From DQ towards DQG, one inequality at a time: the 1-fluoroallyl radical (H₂CCHCHF), (5e, 4o)

The model geometry is planar Cs, with these bond lengths in Å: C1–C2 1.39; C2–C3 1.38; C3–F 1.33; C1–H1 1.09; C1–H2 1.09; C2–H3 1.09; C3–H4 1.09. Angles: C3–C2–C1 124°, F–C3–C2 121°, H3–C2–C1 119°, H1–C1–C2 122°, H2–C1–C2 121°, H4–C3–C2 126°. Dihedrals: F–C3–C2–C1 180°, C3–C2–C1–H1 0°. H is the Coulomb Hamiltonian of 5 electrons in the 4 natural orbitals of a ²A″ CASSCF/def2-SVP solution, with 13 inner orbitals (13 a′) kept full. This finite model is defined by its integrals in double precision, and its lower bounds say nothing about the continuum.

Orbitals (Cs labels; main atomic weights):
1 (a″): F 2pπ
2 (a″): π(C–C); C2 2p 51%, C1 2p 24%
3 (a″): nonbonding π; C1 2p 52%, C3 2p 44%
4 (a″): π*(C–C); C2 2p 49%, C3 2p 26%

The determinant Φ with occupations |2210⟩ and unpaired spins up lies at −215.1262 hartree. E is H's lowest doublet eigenvalue, in millihartree (mEh) from there, and −E will be called the correlation energy. Starting from the DQ lower bound, how much does each short violated inequality of type G buy?

Energy bounds are rounded outwards (lower ones down, upper ones up). The gaps and percentages that follow come from the printed numbers, and are rounded up where marked ≤.

⟨H⟩ is linear in the one- and two-electron density matrices (the moments), so its minimum under conditions that every state obeys is a lower bound, here certified in interval arithmetic. The minimizing moments are called the optimum. With annihilators a, occupations n = a†a and their total N, ⟨B†B⟩ ≥ 0 for any linear combination B of monomials aa (D), a†a† (Q) or a†a (G). With S_z = S = 1/2, the sum rules are ⟨X(N↑ − 3)⟩ = ⟨X(N↓ − 2)⟩ = ⟨XS₊⟩ = 0 for X = 1 or a†a.

Full CI (20 ²A″ functions) gives a state Ψ with the leading weights |2210⟩ 0.924, |2111⟩ 0.056, |2012⟩ 0.020 and occupations 2.000, 1.904, 1.000, 0.096. Ψ proves E ≤ −42.2484 and is numerically exact, so a lower bound's gap to that is its own slack. DQ gives E ≥ −42.551, a gap of 0.72% of the correlation energy, and DQG gives E ≥ −42.2485 (≤ 0.00024%, in 0.04 s). Each step below finds a few monomials that expose a violation in the last optimum, imposes the condition on all their combinations (a small block of its matrix), and minimizes again. Progress is given as a share of the way from DQ to DQG. Moments are uncertified, and those of the DQ optimum include the occupations 1.999, 1.904, 1.000, 0.097.

Step 1. The optimum violates G on orbitals 1 [F 2pπ], 2 [π(C–C)], 3 [nonbonding π] and 4 [π*(C–C)]. Take B₁ = a†₃↓a₂↓, B₂ = a†₃↑a₄↑ and B₃ = a†₁↓a₄↓.
rounded mean of | Ψ | DQ
B₁†B₁ = n₂↓(1−n₃↓) = n₂↓ − n₂↓n₃↓ | 0.9331 | 0.9330
B₂†B₂ = (1−n₃↑)n₄↑ = n₄↑ − n₃↑n₄↑ | 0.0375 | 0.0374
B₃†B₃ = (1−n₁↓)n₄↓ = n₄↓ − n₁↓n₄↓ | 0.0001 | 0.0006
B₁†B₂ = a†₂↓a₃↓a†₃↑a₄↑ = a†₂↓a†₃↑a₄↑a₃↓ | −0.1858 | −0.1859
B₁†B₃ = a†₂↓a₃↓a†₁↓a₄↓ = −a†₁↓a†₂↓a₄↓a₃↓ | 0.0035 | 0.0230
B₂†B₃ = a†₄↑a₃↑a†₁↓a₄↓ = −a†₁↓a†₄↑a₄↓a₃↑ | −0.0007 | 0.0003
For B = B₁ + 4B₂ − 4B₃, the last column gives ⟨B†B⟩ = 0.9330 + 16×0.0374 + 16×0.0006 − 8×0.1859 − 8×0.0230 − 32×0.0003 = −0.1398, against 0.0427 in Ψ. Then E ≥ −42.398, up by 0.153, and 51% of the way.

Step 2. The optimum violates G on orbitals 1 [F 2pπ], 2 [π(C–C)], 3 [nonbonding π] and 4 [π*(C–C)]. Take B₁ = a†₄↑a₃↑, B₂ = a†₂↓a₃↓ and B₃ = a†₁↓a₄↓.
rounded mean of | Ψ | after step 1
B₁†B₁ = n₃↑(1−n₄↑) = n₃↑ − n₃↑n₄↑ | 0.9330 | 0.9331
B₂†B₂ = (1−n₂↓)n₃↓ = n₃↓ − n₂↓n₃↓ | 0.0374 | 0.0377
B₃†B₃ = (1−n₁↓)n₄↓ = n₄↓ − n₁↓n₄↓ | 0.0001 | 0.0002
B₁†B₂ = a†₃↑a₄↑a†₂↓a₃↓ = a†₂↓a†₃↑a₄↑a₃↓ | −0.1858 | −0.1858
B₁†B₃ = a†₃↑a₄↑a†₁↓a₄↓ = −a†₁↓a†₃↑a₄↓a₄↑ | 0.0080 | 0.0132
B₂†B₃ = a†₃↓a₂↓a†₁↓a₄↓ = −a†₁↓a†₃↓a₄↓a₂↓ | −0.0016 | −0.0003
For B = B₁ + 4B₂ − 5B₃, the last column gives ⟨B†B⟩ = 0.9331 + 16×0.0377 + 25×0.0002 − 8×0.1858 − 10×0.0132 + 40×0.0003 = −0.0651, against 0.0315 in Ψ. Then E ≥ −42.386, up by 0.012, and 55% of the way.

Step 3. The optimum violates G on orbitals 1 [F 2pπ], 2 [π(C–C)] and 3 [nonbonding π]. Take B₁ = a†₃↑a₂↓ and B₂ = a†₁↑a₂↓.
rounded mean of | Ψ | after step 2
B₁†B₁ = n₂↓(1−n₃↑) = n₂↓ − n₂↓n₃↑ | 0.0001 | 0.0001
B₂†B₂ = (1−n₁↑)n₂↓ = n₂↓ − n₁↑n₂↓ | 0.0001 | 0.0000
B₁†B₂ = −n₂↓a†₁↑a₃↑ | 0.0000 | 0.0008
In the last column B₂ has a mean square of about zero, which by Cauchy–Schwarz leaves no room for such a cross term. For B = B₁ − B₂, ⟨B†B⟩ = 0.0001 + 0.0000 − 2×0.0008 = −0.0015, against 0.0002 in Ψ. Then E ≥ −42.363, up by 0.023, and 62% of the way.

Step 4. The optimum violates G on orbitals 1 [F 2pπ], 3 [nonbonding π] and 4 [π*(C–C)]. Take B₁ = a†₄↑a₃↓ and B₂ = a†₁↑a₄↓.
rounded mean of | Ψ | after step 3
B₁†B₁ = n₃↓(1−n₄↑) = n₃↓ − n₃↓n₄↑ | 0.0000 | 0.0003
B₂†B₂ = (1−n₁↑)n₄↓ = n₄↓ − n₁↑n₄↓ | 0.0000 | 0.0001
B₁†B₂ = a†₃↓a₄↑a†₁↑a₄↓ = −a†₁↑a†₃↓a₄↓a₄↑ | 0.0000 | −0.0006
In the last column the cross term's size exceeds the Cauchy–Schwarz limit √(0.0003×0.0001) = 0.0002. For B = B₁ + B₂, ⟨B†B⟩ = 0.0003 + 0.0001 − 2×0.0006 = −0.0008, against 0.0000 in Ψ. Then E ≥ −42.361, up by 0.002, and 63% of the way.

Step 5. The optimum violates G on orbitals 2 [π(C–C)] and 4 [π*(C–C)]. Take B₁ = a†₄↑a₂↓ and B₂ = a†₄↑a₄↓.
rounded mean of | Ψ | after step 4
B₁†B₁ = n₂↓(1−n₄↑) = n₂↓ − n₂↓n₄↑ | 0.92367 | 0.92368
B₂†B₂ = (1−n₄↑)n₄↓ = n₄↓ − n₄↑n₄↓ | 0.00936 | 0.00921
B₁†B₂ = (1 − n₄↑)a†₂↓a₄↓ | −0.09290 | −0.09303
In the last column the cross term's size exceeds the Cauchy–Schwarz limit √(0.92368×0.00921) = 0.09223. For B = B₁ + 10B₂, ⟨B†B⟩ = 0.92368 + 100×0.00921 − 20×0.09303 = −0.01592, against 0.00167 in Ψ. Then E ≥ −42.340, up by 0.021, and 70% of the way.

Step 6. The optimum violates G on orbitals 1 [F 2pπ], 2 [π(C–C)], 3 [nonbonding π] and 4 [π*(C–C)]. Take B₁ = a†₁↑a₄↓ and B₂ = a†₃↑a₂↓.
rounded mean of | Ψ | after step 5
B₁†B₁ = (1−n₁↑)n₄↓ = n₄↓ − n₁↑n₄↓ | 0.00003 | 0.00005
B₂†B₂ = n₂↓(1−n₃↑) = n₂↓ − n₂↓n₃↑ | 0.00007 | 0.00001
B₁†B₂ = a†₄↓a₁↑a†₃↑a₂↓ = −a†₃↑a†₄↓a₂↓a₁↑ | 0.00000 | −0.00030
In the last column the cross term's size exceeds the Cauchy–Schwarz limit √(0.00005×0.00001) = 0.00002. For B = B₁ + B₂, ⟨B†B⟩ = 0.00005 + 0.00001 − 2×0.00030 = −0.00054, against 0.00010 in Ψ. Then E ≥ −42.339, up by 0.001, and 70% of the way.

Step 7. The optimum violates G on orbitals 1 [F 2pπ], 3 [nonbonding π] and 4 [π*(C–C)]. Take B₁ = a†₁↑a₃↓ and B₂ = a†₄↑a₃↓.
rounded mean of | Ψ | after step 6
B₁†B₁ = (1−n₁↑)n₃↓ = n₃↓ − n₁↑n₃↓ | 0.00010 | 0.00013
B₂†B₂ = n₃↓(1−n₄↑) = n₃↓ − n₃↓n₄↑ | 0.00002 | 0.00007
B₁†B₂ = −n₃↓a†₄↑a₁↑ | −0.00002 | −0.00030
In the last column the cross term's size exceeds the Cauchy–Schwarz limit √(0.00013×0.00007) = 0.00010. For B = B₁ + B₂, ⟨B†B⟩ = 0.00013 + 0.00007 − 2×0.00030 = −0.00040, against 0.00008 in Ψ. Then E ≥ −42.338, up by 0.001, and 70% of the way.

Step 8. The optimum violates G on orbitals 1 [F 2pπ], 2 [π(C–C)] and 3 [nonbonding π]. Take B₁ = a†₂↑a₁↓ and B₂ = a†₃↑a₂↓.
rounded mean of | Ψ | after step 7
B₁†B₁ = n₁↓(1−n₂↑) = n₁↓ − n₁↓n₂↑ | 0.02932 | 0.02927
B₂†B₂ = n₂↓(1−n₃↑) = n₂↓ − n₂↓n₃↑ | 0.00007 | 0.00001
B₁†B₂ = a†₁↓a₂↑a†₃↑a₂↓ = a†₁↓a†₃↑a₂↓a₂↑ | 0.00117 | 0.00166
In the last column the cross term's size exceeds the Cauchy–Schwarz limit √(0.02927×0.00001) = 0.00054. For B = B₁ − 12B₂, ⟨B†B⟩ = 0.02927 + 144×0.00001 − 24×0.00166 = −0.00913, against 0.01132 in Ψ. Then E ≥ −42.334, up by 0.004, and 72% of the way.

Step 9. The optimum violates G on orbitals 1 [F 2pπ], 2 [π(C–C)], 3 [nonbonding π] and 4 [π*(C–C)]. Take B₁ = a†₄↑a₂↓, B₂ = a†₂↑a₄↓ and B₃ = a†₁↑a₃↓.
rounded mean of | Ψ | after step 8
B₁†B₁ = n₂↓(1−n₄↑) = n₂↓ − n₂↓n₄↑ | 0.92367 | 0.92367
B₂†B₂ = (1−n₂↑)n₄↓ = n₄↓ − n₂↑n₄↓ | 0.01998 | 0.01995
B₃†B₃ = (1−n₁↑)n₃↓ = n₃↓ − n₁↑n₃↓ | 0.00010 | 0.00013
B₁†B₂ = a†₂↓a₄↑a†₂↑a₄↓ = −a†₂↑a†₂↓a₄↓a₄↑ | 0.13582 | 0.13576
B₁†B₃ = a†₂↓a₄↑a†₁↑a₃↓ = a†₁↑a†₂↓a₄↑a₃↓ | −0.00662 | −0.00799
B₂†B₃ = a†₄↓a₂↑a†₁↑a₃↓ = −a†₁↑a†₄↓a₃↓a₂↑ | −0.00097 | −0.00099
For B = 2B₁ − 13B₂ + 11B₃, the last column gives ⟨B†B⟩ = 4×0.92367 + 169×0.01995 + 121×0.00013 − 52×0.13576 − 44×0.00799 + 286×0.00099 = −0.04598, against 0.00690 in Ψ. Then E ≥ −42.328, up by 0.006, and 74% of the way.

Step 10. The optimum violates G on orbitals 1 [F 2pπ], 2 [π(C–C)], 3 [nonbonding π] and 4 [π*(C–C)]. Take B₁ = a†₄↓a₃↓, B₂ = a†₂↑a₃↑ and B₃ = a†₁↓a₃↓.
rounded mean of | Ψ | after step 9
B₁†B₁ = n₃↓(1−n₄↓) = n₃↓ − n₃↓n₄↓ | 0.03749 | 0.03740
B₂†B₂ = (1−n₂↑)n₃↑ = n₃↑ − n₂↑n₃↑ | 0.02934 | 0.02932
B₃†B₃ = (1−n₁↓)n₃↓ = n₃↓ − n₁↓n₃↓ | 0.00009 | 0.00024
B₁†B₂ = a†₃↓a₄↓a†₂↑a₃↑ = a†₂↑a†₃↓a₄↓a₃↑ | −0.02732 | −0.02728
B₁†B₃ = −n₃↓a†₁↓a₄↓ | 0.00008 | 0.00187
B₂†B₃ = a†₃↑a₂↑a†₁↓a₃↓ = −a†₁↓a†₃↑a₃↓a₂↑ | 0.00003 | 0.00010
For B = B₁ + B₂ − 5B₃, the last column gives ⟨B†B⟩ = 0.03740 + 0.02932 + 25×0.00024 − 2×0.02728 − 10×0.00187 − 10×0.00010 = −0.00154, against 0.01334 in Ψ. Then E ≥ −42.328, with no visible gain.

Some later steps, taken in the same way:
step | type | the block's lowest eigenvalue | E ≥ | of the way | gap over −E
15 | G | −0.000040 | −42.315 | 78% | 0.16%
20 | G | −0.000026 | −42.305 | 81% | 0.13%
30 | G | −0.000011 | −42.300 | 83% | 0.12%
34 | G | −0.000003 | −42.299 | 83% | 0.12%

At step 10, withdrawing the block of step 1, 2, 3, 4, 5, 6, 7, 8, 9 or 10 would cost 0.097, 0.011, under 0.001, 0.002, 0.017, under 0.001, 0.001, 0.008, 0.006 or under 0.001 mEh. After step 34 the search finds nothing more to add. After step 34, the whole matrix still has an eigenvalue of −0.0017 in G.